Levels of the one-dimensional well e^(−x²) − e^(−2x²), from integrals of the potential

On the whole line, H = −d²/dx² − g v(x), with v = e^(−x²) − e^(−2x²). Write its levels as −κ², with κ₁ > κ₂ > …. Bound κ₁ for g = 0.6, 2, 4.8, 8, 15 and 40, using only integrals of v and its derivatives. Relative errors are in brackets.

Bounds are rounded outwards (lower ones down, upper ones up). Percentages come from the printed numbers.

The Faddeev–Zakharov trace identities say that Σκ = I₁ + m₀, Σκ³ = I₃ − 3m₂, Σκ⁵ = I₅ + 5m₄ and Σκ⁷ = I₇ − 7m₆. The I are the Korteweg–de Vries integrals below, and mₙ = −∫₀^∞ kⁿ ln|t(k)| dk/π, where t is the transmission amplitude. Since |t| ≤ 1, the mₙ are moments of a positive measure, and dropping them gives bounds that alternate in direction.

Here v′ = 2x(2e^(−x²) − 1)e^(−x²) and v″ = (4x² − 2)e^(−x²) + (4 − 16x²)e^(−2x²). Over the whole line, and enclosed in interval arithmetic,
∫v = √π − √2 √π/2 ≈ 0.5191397
∫v² = (3 − 4√3 + 3√2)√π/6 ≈ 0.09288765
∫v³ = (−45 − 5√6 + 10√3 + 18√5)√π/30 ≈ 0.019041056
∫v⁴ = (1/2 + √6 − 4√5/5 − 4√7/7 + √2/4)√π ≈ 0.0041313406
∫v′² = (1 + √2/2 − 8√3/9)√π ≈ 0.2968968
∫vv′² = (−1125 − 200√6 + 200√3 + 576√5)√π/900 ≈ 0.03837829
∫v″² = (6 − 32√3/9 + 3√2/2)√π ≈ 3.47918063

I₁ = (1/4)∫gv ≈ 0.1297849g
I₃ = (3/16)∫g²v² ≈ 0.01741643g²
I₅ = (5/32)∫(g³v³ − g²v′²/2) ≈ 0.002975165g³ − 0.02319506g²
I₇ = (35/256)∫(g⁴v⁴ − 2g³vv′² + g²v″²/5) ≈ 0.0005648317g⁴ − 0.01049406g³ + 0.09513385g²

For g ≤ 4.8 there is exactly one level: I₁ > 0 requires one, a wall at x = 0 removes at most one, and a validated node count finds none on either side of it. So κ₁ lies above I₁ and I₅^(1/5) (if I₅ > 0), and below I₃^(1/3) and I₇^(1/7). Cauchy–Schwarz does better: m₂² ≤ m₀m₄ raises the lower bound, and m₄² ≤ m₂m₆ lowers the upper one. Errors are measured from the middle of the node count's interval.
- g = 0.6: the four integrals are about 0.0778709, 0.00626991, −0.00770759 and 0.0320547. So κ₁ is above 0.077 (42%), and below 0.185 (38%) and 0.612 (358%). Cauchy–Schwarz leaves 0.080 (40%) to 0.168 (26%), and node counting gives 0.1337 < κ₁ < 0.1338.
- g = 2: the four integrals are about 0.259570, 0.0696657, −0.0689789 and 0.305620. So κ₁ is above 0.259 (27%), and below 0.412 (15%) and 0.845 (137%). Cauchy–Schwarz leaves 0.277 (22%) to 0.377 (5.7%), and node counting gives 0.3567 < κ₁ < 0.3568.
- g = 4.8: the four integrals are about 0.622968, 0.401275, −0.205385 and 1.33116. So κ₁ is above 0.622 (6.3%), and below 0.738 (11%) and 1.042 (57%). Cauchy–Schwarz leaves 0.650 (2.1%) to 0.683 (2.9%), and node counting gives 0.6639 < κ₁ < 0.6640.

With any number of levels, κ₁³ ≤ I₃, κ₁⁷ ≤ I₇ and κ₁² ≥ I₅/I₃. If κ₁³ has to exceed I₃/2, then κ₁⁵ + (I₃ − κ₁³)^(5/3) ≥ I₅ is stronger.
- g = 8: the four integrals are about 1.03828, 1.11465, 0.0388006 and 3.02916. So κ₁ is below 1.037 (12%) and 1.172 (27%), and above 0.186 (80%). As I₁ exceeds the best upper bound, there are at least two levels. Node counting gives 0.9260 < κ₁ < 0.9261, and numerically κ ≈ 0.9261 and 0.3879, whose cubes make up 76% of I₃.
- g = 15: the four integrals are about 1.94677, 3.91870, 4.82229 and 14.5823. So κ₁ is below 1.58 (16%) and 1.467 (7.4%), and above 1.10 (20%). As I₁ exceeds the best upper bound, there are at least two levels. Node counting gives 1.3665 < κ₁ < 1.3666, and numerically κ ≈ 1.367 and 1.000, whose cubes make up 91% of I₃.
- g = 40: the four integrals are about 5.19140, 27.8663, 153.298 and 926.563. So κ₁ is below 3.04 (24%) and 2.66 (8.3%), and above 2.34 (4.7%). As I₁ exceeds the best upper bound, there are at least two levels. Node counting gives 2.456 < κ₁ < 2.457, and numerically κ ≈ 2.457, 2.318 and 0.5604, whose cubes make up 99% of I₃.